The transverse-field Ising model on a 7-site fragment of the face-centred cubic lattice, at Γ = 0.5

With Pauli matrices on 7 sites, H = C − Γ Σ Xᵢ and C = Σ J ZᵢZⱼ over 10 bonds:
J = 2 on 1–2, 3–5, 5–6
J = 1 on 3–4, 3–6, 3–7, 4–6, 6–7
J = −1 on 2–4, 4–7
Bound the lowest energy E₀.

Bounds are rounded outwards (lower ones down, upper ones up), and the values g(b) are rounded down before they are summed. Errors come from the printed bounds.

C is least, −11, in 2 configurations, such as {1,3,6} down, which frustrates 3–6. So −11 − 7×0.5 = −14.5 ≤ E₀ ≤ −11. Give each site half of its bonds' energy, of size at most ½Σ|J|. Xᵢ anticommutes with that, so E₀ ≥ −√(0.5² + 1²) − 2×√(0.5² + 1.5²) − 2×√(0.5² + 2²) − 2×√(0.5² + 2.5²) ≥ −13.503. That ignores frustration. Sharing out only 0.45C, and bounding the rest by C's minimum, E₀ ≥ −0.55×11 − √(0.5² + 0.45²) − 2×√(0.5² + 0.675²) − 2×√(0.5² + 0.9²) − 2×√(0.5² + 1.125²) ≥ −12.925.

No off-diagonal element is positive, so E₀ ≥ min Hψ/ψ over configurations, for any ψ > 0 (Barta). Take ψ = r^(C/2) with r = 0.62. If flipping site i raises C by 2bᵢ, then Hψ/ψ = Σ g(bᵢ) with g(b) = −b/2 − 0.5×0.62ᵇ, which is at least −2.546 at b = 5, −2.074 at 4, −1.62 at 3, −1.193 at 2, −0.81 at 1, −0.5 at 0, −0.307 at −1, −0.301 at −2, −0.598 at −3, −1.384 at −4, −2.958 at −5. The worst configuration at each value of C:
C | configurations | down spins of the worst | Hψ/ψ
−11 | 2 | {1,3,6} | 2g(4) + 4g(3) + g(2) ≥ −11.821
−9 | 2 | {2,3,6} | g(4) + 3g(3) + 2g(2) + g(1) ≥ −10.13
−7 | 2 | {3,6} | 2g(4) + 3g(3) + g(−1) + g(−2) ≥ −9.616
−5 | 14 | {1,2,3,6} | g(4) + 3g(3) + g(2) + g(−2) + g(−3) ≥ −9.026
−3 | 24 | {1,3,5,6} | g(4) + 2g(3) + g(2) + 2g(−1) + g(−4) ≥ −8.505
−1 | 24 | {2,3,5,6} | g(3) + 2g(2) + g(1) + 2g(−1) + g(−4) ≥ −6.814
1 | 24 | {3,4,6} | g(4) + 3g(1) + g(−2) + g(−3) + g(−4) ≥ −6.787
3 | 16 | {2,4} | g(3) + 2g(2) + 3g(−3) + g(−4) ≥ −7.184
5 | 6 | {1} | g(3) + g(2) + g(0) + g(−1) + g(−4) + 2g(−5) ≥ −10.92
7 | 6 | {2} | g(2) + g(1) + g(−1) + g(−2) + g(−4) + 2g(−5) ≥ −9.911
9 | 6 | {} | g(0) + 2g(−1) + g(−2) + g(−4) + 2g(−5) ≥ −8.715
11 | 2 | {1,2} | g(−1) + 2g(−2) + g(−3) + g(−4) + 2g(−5) ≥ −8.807
So Barta's bound is E₀ ≥ −11.821.

The eigenvector certifies −11.29567 ≤ E₀ ≤ −11.29566. It has mean X ≈ 0.17, and weight ≈ 0.95 on the 2 minima of C. Optimized Barta and Rayleigh bounds, with sizes counted after symmetry, and errors from that upper end relative to the 0.29566 that it gains below −11:
  log ψ ∝ C (1 parameter): −11.788 (167%) and −11.025 (92%)
  a weight per bond (7 parameters): −11.406 (37%) and −11.194 (34%)
  + ZᵢZⱼ at distance 2 (12 parameters): −11.324 (9.6%) and −11.266 (10%)
  + all ZᵢZⱼ (16 parameters): −11.308 (4.2%) and −11.283 (4.3%)
  + any function of each bᵢ (21 parameters): −11.2998 (1.4%) and −11.2929 (0.93%)
Minimizing ⟨H⟩ subject only to ⟨O†O⟩ ≥ 0 needs no enumeration. It gives −11.378 (28%; 54 moments) with O spanned by 1 and single Paulis, −11.378 (28%; 98 moments) with bond ZZ too and −11.29655 (0.30%; 420 moments, 0.1 s) with all bond strings.

The two simple lower bounds at other fields, each retuned, with wC shared out among the sites and the rest bounded by C's minimum:
Γ | w | anticommutation ≥ | r | Barta ≥ | E₀ ≤
0.25 | 0.2 | −11.97 | 0.53 | −11.26 | −11.07
1 | 0.85 | −14.85 | 0.709 | −13.44 | −12.23
3 | 1 | −24.90 | 0.858 | −24.04 | −22.55
10 | 1 | −71.29 | 0.9518 | −70.98 | −70.46